Quantum bond vibrations in a C₁₁H₅⁻ skeleton with three four-membered rings and one five-membered ring

In a Su–Schrieffer–Heeger model without Coulomb terms, 12 π electrons in all, each of spin ½, move on 11 carbon atoms, bonded along 1–2–3–4–5–6–1, 2–5, 3–9–10–11–8–9, 4–7–8. The one-electron matrix h has −t on each of the 14 bonds, and each t is the coordinate of its own untruncated oscillator, with the potential (t − 1)²/κ and the quantum ω. In units of an unstrained bond's hopping, κ = 1 and ω = 0.1. Enclose the ground energy E, counted from the free oscillators' zero-point energy.

Bounds are rounded outwards (lower ones down, upper ones up), and both terms of a bond's energy are rounded so as to lower it. The tables' gaps come from the printed numbers.

At t = 1, det(x + h) = x(x¹⁰ − 14x⁸ + 62x⁶ − 2x⁵ − 96x⁴ + 6x³ + 46x² − 4). The occupied Hückel levels are −2.669, −2.092, −1.210, −0.939, −0.322, 0, which before rounding give −14.466. A Lewis structure that doubles 1–2, 3–9, 4–5, 7–8, 10–11, at t = 2, gives E ≤ −5·3 = −15.

At any geometry the electrons' energy is at least −tr|X| + μ, with X = h − μ, and tr|X| ≤ tr(A + XA⁻¹X)/2 for every matrix A > 0. That is quadratic in the t's, so H lies above a set of softened harmonic oscillators. For μ = 0 and a diagonal A, each atom adds −A/2. A bond gains −ct², with c the mean of 1/A on its two atoms, and its ground energy is −c/(1 − κc) + (ω/2)(√(1 − κc) − 1).
A = 2.6, as in McClelland's bound, gives E ≥ −11·1.3 − 14(0.625 + 0.0108) = −23.2012. Better, take A = 2.4 on the five atoms with two bonds and 2.8 on the six atoms with three bonds:
two bonds of type 2–2: c = 5/12, 1 − κc = 7/12, energy −0.7143 − 0.0119
six bonds of type 2–3: c = 65/168, 1 − κc = 103/168, energy −0.6311 − 0.0109
six bonds of type 3–3: c = 5/14, 1 − κc = 9/14, energy −0.5556 − 0.01
So E ≥ −(5·2.4 + 6·2.8)/2 − 2·0.7262 − 6·0.642 − 6·0.5656 = −23.098.

From above, relaxing the bonds to t = 1 + κp, with p the bond order, moves the levels to −3.98, −3.09, −1.96, −1.57, −0.89, −0.25, at an elastic cost of 4.645. From the unrounded levels, that determinant gives E ≤ −18.834, and mixing in states with one phonon and one electron–hole pair gives E ≤ −18.898 (20 ms). The unrounded levels' HOMO–LUMO gap goes from 0.346 to 1.238. The tables give upper minus lower bound relative to the upper bound's gain over Hückel, here 4.432. The choice A = |X|, with μ at the Fermi level, makes the inequality exact at one geometry. At the relaxed one its diagonal is 2.03, 2.19, 2.41, 2.37, 2.22, 1.99, 2.11, 2.31, 2.18, 2.04, 1.99. The first two rows are worked above, and the last bound is a separate certificate with a full matrix A.
A | E ≥ | gap
a number | −23.2012 | 97%
by number of bonds | −23.098 | 95%
|X| with every t ≈ 1.51 | no bound: the oscillators are unstable | undefined
|X| at the relaxed geometry | no bound: the oscillators are unstable | undefined
optimized (0.2 s) | −19.175 | 6.3%

The optimized A leaves frequencies of 0.10, 0.12, 0.47, 0.50, 0.53, 0.55, 0.58, 0.59, 0.61, 0.65, 0.73, 0.76, 0.80, 0.82 times ω. Against the determinant it loses 0.341, 9.0% of that in the potential's minimum and 91.0% in zero-point energy, while the phonon admixture gains 0.064. Uncertified:
bonds | Hückel p | relaxed t | mean t in the lower bound
1–2 | 0.62 | 1.83 | 1.70
1–6 | 0.55 | 1.36 | 1.47
2–3 | 0.55 | 1.50 | 1.50
2–5 | 0.18 | 0.91 | 1.03
3–4 | 0.38 | 1.45 | 1.42
3–9 | 0.60 | 1.62 | 1.60
4–5 | 0.65 | 1.56 | 1.55
4–7 | 0.50 | 1.53 | 1.52
5–6 | 0.57 | 1.80 | 1.68
7–8 | 0.74 | 1.73 | 1.71
8–9 | 0.34 | 1.55 | 1.45
8–11 | 0.41 | 1.14 | 1.23
9–10 | 0.47 | 1.20 | 1.29
10–11 | 0.68 | 1.93 | 1.84

one change | range of relaxed t | E ≥, relaxed A | E ≥, optimized A | E ≤ | gap
ω = 0.03 | as above | unstable | −18.956 | −18.854 | 2.3%
ω = 0.3 | as above | unstable | −19.762 | −19.009 | 17%
ω = 0.5 | as above | unstable | −20.296 | −19.102 | 26%
ω = 1 | as above | unstable | −21.487 | −19.290 | 46%
κ = 0.1 | 1.01 to 1.08 | −14.932 | −14.930 | −14.885 | 11%
κ = 0.2 | 1.02 to 1.15 | −15.398 | −15.393 | −15.308 | 10%
κ = 0.3 | 1.02 to 1.23 | −15.866 | −15.856 | −15.736 | 9.4%
κ = 1.2 | 0.87 to 2.14 | unstable | −20.152 | −19.838 | 5.8%
κ = 1.5 | 0.81 to 2.44 | unstable | −21.637 | −21.264 | 5.5%